A strict-correlation bound on the ground state of three electrons hopping on 9 sites of a triangular lattice

A finite lattice model has three spin-polarized electrons, at most one per site. Along two unit vectors at 60°, the sites are A (1,0), B (2,0), C (3,0), D (1,1), E (2,1), F (3,1), G (0,2), H (1,2), J (2,2):

  A B C
   D E F
  G H J

The Coulomb pair energy 36/r is rounded to w = 36, 21, 18, 14 at squared distances r² = 1, 3, 4, 7. An attraction −w to each of A and D (−50 on the site itself) gives the rounded site energies v = A −86, B −72, C −39, D −86, E −57, F −32, G −57, H −54, J −35. With n_i counting the particles on site i, the Hamiltonian is Ĥ = T + Σ v_i n_i + W, where W is the total repulsion and T hops with amplitude −t = −10 along the bonds AB, AD, BC, BD, BE, CE, CF, DE, DG, DH, EF, EH, EJ, FJ, GH, HJ. E₀ is its lowest eigenvalue.

Bounds are rounded outwards (lower ones down, upper ones up). Gaps come from the printed numbers.

The pair energies are
   B  C  D  E  F  G  H  J
A 36 18 36 21 14 21 18 14
B    36 36 36 21 18 21 18
C       21 36 36 14 18 21
D          36 18 36 36 21
E             36 21 36 36
F                14 21 36
G                   36 18
H                      36

Upper bounds. Without hopping, the best configuration (list of occupied sites) is ABG, with repulsion 36 + 21 + 18 = 75 and site energy −215, so E₀ ≤ −140. A trial vector from diagonalizing 84 states gives E₀ ≤ −188.56, with ⟨n⟩ = A 0.85, B 0.24, C 0.22, D 0.40, E 0.33, F 0.19, G 0.43, H 0.23, J 0.11. Gaps are relative to the 48.56 that hopping gains.

Lower bounds. For any potential u, Ĥ = (T + Σ (v_i + u_i) n_i) + (W − Σ u_i n_i). The first part describes free fermions, and is at least the sum of its lowest filled levels, which are rounded down here. The second is classical, and is at least its minimum over the 84 configurations.
1. Take u = 0. The filled levels sum to −109.33 − 83.85 − 74.94 = −268.12. The classical minimum is 49, at AFG. So E₀ ≥ −219.12 (gap 63%).
2. Take u = −v, which leaves bare hopping. The filled levels sum to −39.24 − 17.38 − 14.15 = −70.77. The classical minimum is 75 − 215 = −140, at ABG. So E₀ ≥ −210.77 (gap 46%).
3. Take the mean field of the trial occupations, Σ_{j≠i} w_ij ⟨n_j⟩, rounded and shifted: u = (0, 32, 13, 34, 26, 8, 9, 23, 13). The filled levels sum to −93.25 − 70.57 − 53.81 = −217.63. The classical minimum is 75 − 79 = −4, at BDJ. So E₀ ≥ −221.63 (gap 68%).
4. Maximize over u, which is Kohn–Sham theory with the strictly correlated functional, and round: u = (21, 28, 7, 39, 19, 0, 15, 18, 0). The filled levels sum to −82.41 − 65.22 − 54.53 = −202.16. The classical minimum is 75 − 67 = 8, at ABH (tied with ACD, ACH, ADF, AEG, BDF, BDG, BDH and BDJ). So E₀ ≥ −194.16 (gap 12%).

Before u is rounded, mixtures of the free ground states and of the classical minima share one density, A 0.80, B 0.26, C 0.21, D 0.40, E 0.34, F 0.20, G 0.39, H 0.27, J 0.14 (uncertified; rounding makes them total 3.01). The determinant of the filled levels is itself a trial state, with energy at most −187.4. The gap of 5.60 has two sources: the trial vector lies 0.82 above step 4's sum of levels and 4.78 above its classical minimum. Eight of the vector's likeliest configurations are
configuration | repulsion W | Σu | W − Σu above its minimum | probability
AEG | 21 + 21 + 21 = 63 | 55 | 0 | 0.131
ADE | 36 + 21 + 36 = 93 | 79 | 6 | 0.090
ACD | 18 + 36 + 21 = 75 | 67 | 0 | 0.072
ADF | 36 + 14 + 18 = 68 | 60 | 0 | 0.066
ACG | 18 + 21 + 14 = 53 | 43 | 2 | 0.060
ABG | 36 + 21 + 18 = 75 | 64 | 3 | 0.057
AFG | 14 + 21 + 14 = 49 | 36 | 5 | 0.050
ACH | 18 + 18 + 18 = 54 | 46 | 0 | 0.048

Changing the hopping, with u optimized anew and each gap relative to that hopping's gain:
t | E₀ ≥, with u = 0 | E₀ ≥, best u | E₀ ≤ | gap
1 | −195.3 | −142.57 | −141.47 | 75%
2 | −195.9 | −147.45 | −145.09 | 46%
8 | −210.2 | −181.69 | −176.62 | 14%
10 | −219.2 | −194.16 | −188.56 | 12%
20 | −278.6 | −259.98 | −252.78 | 6.4%
80 | −694.5 | −677.93 | −669.57 | 1.6%